The transverse-field Ising model on a tube of 4 stacked triangles, at Γ = 1.5

With Pauli matrices on 12 sites, H = C − Γ Σ Xᵢ and C = Σ J ZᵢZⱼ over 21 bonds:
J = 1 on 4–7, 5–8, 6–9, 7–8, 7–9, 7–10, 8–9, 8–11, 9–12, 10–11, 10–12, 11–12
J = −1 on 1–2, 1–3, 1–4, 2–3, 2–5, 3–6, 4–5, 4–6, 5–6
Bound the lowest energy E₀.

Bounds are rounded outwards (lower ones down, upper ones up), and the values g(b) are rounded down before they are summed. Errors come from the printed bounds.

C is least, −15, in 6 configurations, such as {8,9,10} down, which frustrates 4–7, 8–9, 11–12. So −15 − 12×1.5 = −33 ≤ E₀ ≤ −18, the energy with every X = 1. Give each site half of its bonds' energy, of size at most ½Σ|J|. Xᵢ anticommutes with that, so E₀ ≥ −6×√(1.5² + 1.5²) − 6×√(1.5² + 2²) ≥ −27.728. That ignores frustration. Sharing out only 0.85C, and bounding the rest by C's minimum, E₀ ≥ −0.15×15 − 6×√(1.5² + 1.275²) − 6×√(1.5² + 1.7²) ≥ −27.665.

No off-diagonal element is positive, so E₀ ≥ min Hψ/ψ over configurations, for any ψ > 0 (Barta). Take ψ = r^(C/2) with r = 0.768. If flipping site i raises C by 2bᵢ, then Hψ/ψ = Σ g(bᵢ) with g(b) = −b/2 − 1.5×0.768ᵇ, which is at least −2.522 at b = 4, −2.18 at 3, −1.885 at 2, −1.652 at 1, −1.5 at 0, −1.454 at −1, −1.544 at −2, −1.812 at −3, −2.312 at −4. The worst configuration at each value of C:
C | configurations | down spins of the worst | Hψ/ψ
−15 | 6 | {8,9,10} | 2g(4) + 4g(3) + 4g(2) + 2g(1) ≥ −24.608
−13 | 18 | {1…6,8,10} | 2g(4) + 4g(3) + 3g(2) + g(1) + g(0) + g(−1) ≥ −24.025
−11 | 36 | {8,10} | 2g(4) + 4g(3) + 2g(2) + g(1) + g(0) + g(−1) + g(−2) ≥ −23.684
−9 | 92 | {1…6,10} | 3g(4) + 4g(3) + g(0) + 2g(−1) + 2g(−2) ≥ −23.782
−7 | 216 | {1…7} | 2g(4) + 3g(3) + 2g(2) + 2g(0) + g(−1) + 2g(−3) ≥ −23.432
−5 | 408 | {7} | 2g(4) + 3g(3) + 2g(2) + g(−1) + 2g(−2) + 2g(−3) ≥ −23.52
−3 | 594 | {1…6} | 3g(4) + 3g(3) + 3g(−2) + 3g(−3) ≥ −24.174
−1 | 678 | {1…5,10} | 3g(3) + 2g(2) + g(1) + g(0) + 2g(−1) + g(−2) + 2g(−4) ≥ −22.538
1 | 678 | {4,10} | 3g(3) + g(1) + 3g(0) + 2g(−1) + g(−2) + 2g(−4) ≥ −21.768
3 | 594 | {} | 3g(3) + 3g(2) + 3g(−3) + 3g(−4) ≥ −24.567
5 | 408 | {1…5} | 2g(3) + 2g(2) + g(1) + 2g(−2) + 3g(−3) + 2g(−4) ≥ −22.93
7 | 216 | {4} | 2g(3) + g(1) + 2g(0) + 2g(−2) + 3g(−3) + 2g(−4) ≥ −22.16
9 | 92 | {1} | 2g(2) + 2g(1) + g(0) + 4g(−3) + 3g(−4) ≥ −22.758
11 | 36 | {1,2} | g(2) + 2g(0) + 3g(−1) + 3g(−3) + 3g(−4) ≥ −21.619
13 | 18 | {2,4} | g(1) + g(0) + g(−1) + 3g(−2) + 4g(−3) + 2g(−4) ≥ −21.11
15 | 6 | {2,3,4} | 2g(−1) + 4g(−2) + 4g(−3) + 2g(−4) ≥ −20.956
So Barta's bound is E₀ ≥ −24.608.

The eigenvector certifies −22.16465 ≤ E₀ ≤ −22.16464. It has mean X ≈ 0.73, and weight ≈ 0.14 on the 6 minima of C. Optimized Barta and Rayleigh bounds, with sizes counted after symmetry, and errors from that upper end relative to the 4.16464 that it gains below −18:
  log ψ ∝ C (1 parameter): −24.595 (58%) and −21.882 (6.8%)
  a weight per bond (7 parameters): −23.353 (29%) and −21.999 (4.0%)
  + ZᵢZⱼ at distance 2 (12 parameters, 0.2 s): −22.681 (12%) and −22.137 (0.66%)
  + all ZᵢZⱼ (16 parameters, 0.1 s): −22.585 (10%) and −22.139 (0.62%)
  + any function of each bᵢ (22 parameters, 0.2 s): −22.351 (4.5%) and −22.1566 (0.19%)
Minimizing ⟨H⟩ subject only to ⟨O†O⟩ ≥ 0 needs no enumeration. It gives −22.686 (13%; 52 moments) with O spanned by 1 and single Paulis, −22.686 (13%; 132 moments) with bond ZZ too and −22.214 (1.2%; 884 moments, 2 s) with all bond strings.

The two simple lower bounds at other fields, each retuned, with wC shared out among the sites and the rest bounded by C's minimum:
Γ | w | anticommutation ≥ | r | Barta ≥ | E₀ ≤
0.25 | 0.15 | −17.12 | 0.5 | −15.66 | −15.18
1 | 0.6 | −23.45 | 0.705 | −20.30 | −18.31
3 | 1 | −41.76 | 0.8602 | −39.97 | −37.84
10 | 1 | −121.86 | 0.952 | −121.40 | −120.52